A donor in a square quantum well in a strong magnetic field

A unit charge sits at the origin, and the electron is kept to −0.25 < z < 0.75 by hard walls, with no image forces. In effective atomic units the nonrelativistic electron has H = ½(p + A)² − 25 − 1/r, with A = 25(−y, x, 0), so B = 50, and the lowest Landau level is at 0. In the 3D continuum, enclose E, the lowest level with L_z = −2.

Bounds, including those on constants and percentages, are rounded outwards (lower ones down, upper ones up), as are the least and greatest depths. Gaps and percentages come from the printed numbers.

Binding is measured from the empty well's lowest level, ½π² ≈ 4.93480.

The Landau level n costs 50n. Let Vₙ(z) be the attraction's element between levels 0 and n. A unit charge at the origin has V₀ = 5·[(3 − 4ζ² + 4ζ⁴)g + 6ζ − 4ζ³]/8, with ζ = 5·|z| and g = √π exp(ζ²) erfc ζ. That peaks at (3/8)√(25π) ≤ 3.33, where (Vₙ/V₀)² = 1/12, 3/128 and 5/512 for n = 1, 2, 3, and falls as 1/|z| − 0.06/|z|³. On n ≥ 1, a computed matrix norm gives 1/r ≤ 0.53n√B, so the attraction and E use at most 0.53/√50 + 4.9349/50 ≤ 0.18 of those levels' cost. Completing the square on them puts E between the lowest levels of the 1D wells V₀ and
  W = V₀ + Y/0.82,  Y = Σ Vₙχₙ over all n ≥ 1.
Freezing z gives χₙ = Vₙ/(50n), and Schur's test allows the smoothed χₙ = (50n + ½p_z²)⁻¹Vₙ, taken on the whole line. The table's Y is summed from unrounded Vₙ.
z | axial attraction | V₀ | V₁ | V₂ | frozen Y | smoothed Y
0 | ∞ | 3.32 | 0.959 | 0.51 | 0.022 | 0.018
0.075 | 13.3 | 3.19 | 0.849 | 0.42 | 0.017 | 0.015
0.15 | 6.67 | 2.89 | 0.646 | 0.27 | 0.0093 | 0.0090
0.3 | 3.33 | 2.26 | 0.331 | 0.096 | 0.0023 | 0.0026
0.6 | 1.67 | 1.45 | 0.0962 | 0.014 | 1.9e-4 | 2.2e-4

The nodes of u″ = −q²u, q² = 2(depth + ε), count the levels below ε. Take ε = 2.35 with the frozen W's greatest depth in each step, and ε = 2.55 with V₀'s least. Start from u(−0.25) = 0, and carry q and u′/u unrounded.
z | greatest | q | final u′/u | least | q | final u′/u
−0.25 to −0.1 | 3.12 | 3.31 | 6.11 | 2.45 | 3.16 | 6.16
−0.1 to −0.03 | 3.33 | 3.37 | 3.69 | 3.09 | 3.36 | 3.72
−0.03 to 0.06 | 3.36 | 3.38 | 1.96 | 3.23 | 3.40 | 1.97
0.06 to 0.1 | 3.26 | 3.35 | 1.40 | 3.09 | 3.36 | 1.40
0.1 to 0.14 | 3.12 | 3.31 | 0.906 | 2.93 | 3.31 | 0.909
0.14 to 0.18 | 2.95 | 3.26 | 0.463 | 2.75 | 3.26 | 0.466
0.18 to 0.21 | 2.77 | 3.20 | 0.153 | 2.62 | 3.22 | 0.153
0.21 to 0.25 | 2.64 | 3.16 | −0.247 | 2.45 | 3.16 | −0.248
0.25 to 0.29 | 2.47 | 3.10 | −0.641 | 2.3 | 3.11 | −0.645
0.29 to 0.33 | 2.31 | 3.05 | −1.04 | 2.15 | 3.07 | −1.05
0.33 to 0.37 | 2.16 | 3.00 | −1.47 | 2.02 | 3.02 | −1.48
0.37 to 0.42 | 2.03 | 2.96 | −2.06 | 1.86 | 2.97 | −2.08
0.42 to 0.47 | 1.88 | 2.91 | −2.77 | 1.73 | 2.93 | −2.80
0.47 to 0.56 | 1.74 | 2.86 | −4.74 | 1.53 | 2.86 | −4.79
0.56 to 0.75 | 1.54 | 2.79 | −1210 | 1.21 | 2.74 | 2590 (after a node)
With 0 and 1 nodes, 2.35 ≤ E ≤ 2.55.

With fine steps, and χ₁ to χ_N smoothed and used in the trial f(z)(|0⟩ + Σχₙ|n⟩):
N | lower | upper | gap/binding | seconds
0 | 2.4378 | 2.4469 | 0.36% | 0.1
1 | 2.4384 | 2.4416 | 0.13% | 0.1
3 | 2.4385 | 2.4408 | 0.092% | 0.1
10 | 2.4385 | 2.4407 | 0.088% | 0.1
40 | 2.4385 | 2.4407 | 0.088% | 0.1
Relative gaps use the electron's binding energy at the best upper bound, 2.4941. The adiabatic approximation, which keeps V₀ alone, has its level between 2.4467 and 2.4469. So the fine steps account for a gap of at most 0.0081%, and that approximation misses between 0.24% and 0.34% of the binding.

The adiabatic state has ⟨V₀⟩ ≈ 2.51, ⟨z⟩ ≈ 0.24 and √⟨z²⟩ ≈ 0.297 (uncertified), and rms distance from the axis √(6/50) ≈ 0.346.

Varying the lower wall's z at fixed width:
lower wall's z | lower | upper
0 | 3.16648 | 3.16740
−0.125 | 2.8114 | 2.8130
−0.25 | 2.4385 | 2.4407
−0.375 | 2.1534 | 2.1560
−0.5 | 2.0474 | 2.0502